Magnetization steps of spins 1/2 on a 10-site fragment of the face-centred cubic lattice

All 10 sites have spin s = 1/2. H = Σ J Sᵢ·Sⱼ over 17 bonds:
J = 1 on the path 3–4–…–8, 1–2, 1–3, 1–5, 2–4, 2–5, 3–5, 6–8, 6–9, 6–10, 7–9, 8–10, 9–10
Bound the lowest energy E(S) of each total spin. With M the total Sᶻ, which M are provably the ground state's in H − hM?

Bounds on E(S) are rounded outwards (lower ones down, upper ones up), and the largest ε is rounded up. Gaps, steps and percentages come from the printed numbers.

The polarized state has E(5) = 17×0.25 = 4.25. A magnon Σ uᵢS⁻ᵢ lowers this by ε if εuᵢ = Σⱼ J sⱼ(uᵢ − uⱼ). Here Σⱼ J sⱼ is 1.5 on {1,2,3,4,7,8,9,10} and 2.5 on {5,6}, which leads to ε(ε − 3/2)⁴(ε − 5/2)³(ε² − (7/2)ε + 1/2) = 0. The largest ε is the top root of ε² − (7/2)ε + 1/2, just under 3.3508. Magnons are bosons whose hard cores and SᶻSᶻ repulsion (J > 0) only raise the energy, so E(5 − k) ≥ 4.25 − 3.3508k, and ε is the saturation field.

For S = 1, split H − 0.5M into solvable pieces and their symmetry images, whose minima add up to a lower bound. S(A) sums the spins on the sites A, and a ⊗ b → c gives the sizes of two spins and of their sum. M′ is a piece's own M:
  S₅·S₆ − 0.5M′ is least at 1/2 ⊗ 1/2 → 0: −0.75 − 0.5×0 = −0.75
  0.25 S(1,2,5)² is least at spin 1/2: 0.25×0.75 = 0.1875 [8 images]
  0.5 S(1,4)·S(2,3) − 0.5M′ is least at 1 ⊗ 1 → 0: 0.5×(−2) − 0.5×0 = −1; likewise S(7,10)·S(8,9)
Bonds in several pieces get their full J: 2×0.5 = 1 on 1–2, 1–5 (and bonds equivalent by symmetry). The pieces' fields total 0.5 on every site. Subtract the squares' s(s+1) terms, 4.5. The sum is −0.75 + 8×0.1875 − 2×1 − 4.5 = −5.75, so at M = S, E(S) ≥ −5.75 + 0.5S.

A moment bound minimizes ⟨H⟩ requiring only ⟨O†O⟩ ≥ 0 for spin polynomials O of a given degree (at degree 3, scalars and vectors on connected sites), and that S² acts as S(S+1) in the moments used. From degree 2 it also uses two facts about a sector's lowest state: ⟨[H, Sᵢ·Sⱼ×Sₖ]⟩ = 0, and ⟨[O, [H, O]]⟩ ≥ 0 for O = Σ c Sᵢ·Sⱼ. At S = 1 the sizes are 6 (<0.1 s), 35 (<0.1 s) and 66 (0.1 s) moments. Certified bounds on E(S), with the pieces retuned for each S:
S | multiplets | magnons ≥ | pieces ≥ | degree 1 ≥ | degree 2 ≥ | degree 3 ≥ | trial ≤
4 | 9 | 0.899 | 0.550 | −2.501 | 0.899 | 0.899 | 0.900
3 | 35 | −2.452 | −2.350 | −4.501 | −1.394 | −1.322 | −1.320
2 | 75 | −5.803 | −4.750 | −6.001 | −3.108 | −3.031 | −3.030
1 | 90 | −9.154 | −5.250 | −7.001 | −4.283 | −4.251 | −4.249
0 | 42 | −12.504 | −5.750 | −7.501 | −4.760 | −4.751 | −4.749

Relative to the spectrum's width, about 4.25 + 4.749 = 8.999, the worst gaps to the trial energies are 86% for magnons (at S = 0), 19% for pieces (at S = 2), 38% for degree 1 (at S = 4), 0.87% for degree 2 (at S = 2) and mere rounding for degree 3.

M = S is lowest wherever its trial energy − hS is below the lower bound − hS′ of every other spin S′. That proves these steps below saturation:
  M = 0 between h = 0 and −4.251 + 4.749 = 0.498
  M = 1 between h = −4.249 + 4.751 = 0.502 and −3.031 + 4.249 = 1.218
  M = 2 between h = −3.03 + 4.251 = 1.221 and −1.322 + 3.03 = 1.708
  M = 3 between h = −1.32 + 3.031 = 1.711 and 0.899 + 1.32 = 2.219
  M = 4 between h = 0.9 + 1.322 = 2.222 and 4.25 − 0.9 = 3.35
The widest of these, at 4/5 of the full M, spans 34% of the saturation field.